Bounds on the charge gap of tetravinylethylene in the Hubbard model

The molecule is C₁₀H₁₂, with the SMILES C=CC(C=C)=C(C=C)C=C. Its 10 carbons, numbered in that order, have one π orbital each, and the nine bonds are 1–2–3–4–5, 6–7–8, 9–10, 3–6 and 6–9. The Hamiltonian is H = −t Σ hᵢⱼ + U Σ nᵢ↑nᵢ↓, where hᵢⱼ = Σσ (c†ᵢσ cⱼσ + h.c.) hops along a bond. Here t = 1 and U = 1, so energies are in units of t.

E(N) is the lowest energy of this finite lattice model with N π electrons and any spin. We bound Δ = E(11) + E(9) − 2E(10), the model's ionization energy less its electron affinity.

Bounds are rounded outwards (lower ones down, upper ones up). Differences and percentages come from the printed numbers.

The Hückel levels are ±2.1701, ±1.4812, ±1 (twice) and ±0.3111, so 10 free electrons close a shell below a gap of 0.6222. Atom by atom, the frontier orbitals are (0.41, 0.13, −0.37, 0.13, 0.41, −0.37, 0.13, 0.41, 0.13, 0.41) at −0.3111 and (0.41, −0.13, −0.37, −0.13, 0.41, 0.37, 0.13, −0.41, 0.13, −0.41) at 0.3111. The graph is bipartite, so particle–hole symmetry gives E(11) = E(9) + 1.

energy | N = 9 | N = 10 | N = 11 | second difference
free electrons | −11.6137 | −11.9248 | −11.6137 | 0.6222
least interaction energy | 0 | 0 | 1 | 1
best determinant found (upper bounds) | −9.624 | −9.424 | −8.624 | 0.600
Lanczos vector (upper bounds) | −9.812 | −9.654 | −8.812 | 0.684

The Lanczos vectors have spins 1/2, 0 and 1/2. To prove Δ > 0, lower bounds on E(9) and E(11) must add up to more than 2×(−9.654) = −19.308. For each N we minimize ⟨H⟩ over moments for which ⟨A†B⟩ is a positive semidefinite matrix and ⟨A†(Σnᵢ − N)⟩ = 0, averaging over the eight permutations of the atoms that preserve H, and verify the dual solution in interval arithmetic. For N = 9 and 11 every multiplet has a member with total Sᶻ = ½, so that is fixed too. Rung 0 draws A and B from 1, cᵢσ, nᵢ, nᵢ↑nᵢ↓, cᵢ↑cᵢ↓ and the spins Sᵢ, and each later rung adds a family, all together with adjoints, spin-rotated images and i ↔ j.

rung | added | most moments | seconds | E(9) ≥ | E(10) ≥ | E(11) ≥ | Δ ≥ | Δ ≤
0 | – | 150 | 0.4 | −11.614 | −11.925 | −10.614 | −2.920 | 5.226
1 | nᵢ↓cᵢ↑ on the 10 atoms | 212 | 0.4 | −9.960 | −9.795 | −8.960 | 0.388 | 0.966
2 | Sᶻᵢcⱼ↑ + S⁻ᵢcⱼ↓ on the 9 bonds | 391 | 0.9 | −9.871 | −9.714 | −8.871 | 0.566 | 0.804
3 | Sᶻᵢcₖ↑ + S⁻ᵢcₖ↓ on the 10 pairs i, k two bonds apart | 703 | 3.7 | −9.850 | −9.683 | −8.850 | 0.608 | 0.742
4 | nᵢcⱼ↑ on the 9 bonds | 1030 | 8.0 | −9.837 | −9.679 | −8.837 | 0.634 | 0.734
5 | c†ⱼ↓cᵢ↑cᵢ↓ on the 9 bonds | 1422 | 14 | −9.823 | −9.664 | −8.823 | 0.662 | 0.704
6 | c†c and cc on all 45 pairs (the D, Q and G conditions) | 2352 | 83 | −9.819 | −9.661 | −8.819 | 0.670 | 0.698
7 | the spin-½ parts of c†cc, one factor per atom, on the 10 connected triples | 3664 | 223 | −9.815 | −9.657 | −8.815 | 0.678 | 0.690

Rung 1 is the first to prove Δ > 0. By the last, 10 electrons are favoured over both 9 and 11 for every chemical potential between −9.654 + 9.815 = 0.161 and −8.815 + 9.654 = 0.839. From rung 4 on, the interaction provably widens the free gap of 0.6222. Rung 3 shows that the determinants' 0.600 is too low. The last brackets on the three energies are 0.003, 0.003 and 0.003 wide, which makes that on Δ 0.012 wide, or 1.8% of the trial states' |Δ|.

Rung 6 gives these bounds when it is told less about the sector.

rung 6 with | E(9) ≥ | E(10) ≥ | E(11) ≥ | Δ ≥ | Δ ≤
no condition on Sᶻ | −9.824 | −9.661 | −8.824 | 0.660 | 0.698
only ⟨Σnᵢ⟩ = N | −9.825 | −9.661 | −8.825 | 0.658 | 0.698

These are some of the last rung's uncertified moments, with the symmetry-averaged trial states' in brackets.

moment | N = 9 | N = 10 | N = 11
⟨n₁⟩ | 0.862 (0.862) | 1.000 (1.000) | 1.138 (1.138)
⟨n₂⟩ | 0.957 (0.958) | 1.000 (1.000) | 1.043 (1.042)
⟨n₃⟩ | 0.861 (0.860) | 1.000 (1.000) | 1.139 (1.139)
Σ⟨nᵢ↑nᵢ↓⟩ | 1.599 (1.606) | 2.036 (2.042) | 2.599 (2.606)

For other values of U rung 6 gives:

U | E(9) | E(10) | E(11) | Δ ≥ | trial Δ | Δ ≤
2 | [−8.422, −8.389] | [−7.864, −7.834] | [−6.422, −6.389] | 0.824 | 0.890 | 0.950
4 | [−6.580, −6.468] | [−5.444, −5.355] | [−2.580, −2.468] | 1.550 | 1.774 | 1.952
8 | [−4.847, −4.662] | [−3.146, −3.064] | [3.153, 3.338] | 4.434 | 4.804 | 4.968
16 | [−3.621, −3.475] | [−1.633, −1.597] | [12.379, 12.525] | 11.952 | 12.244 | 12.316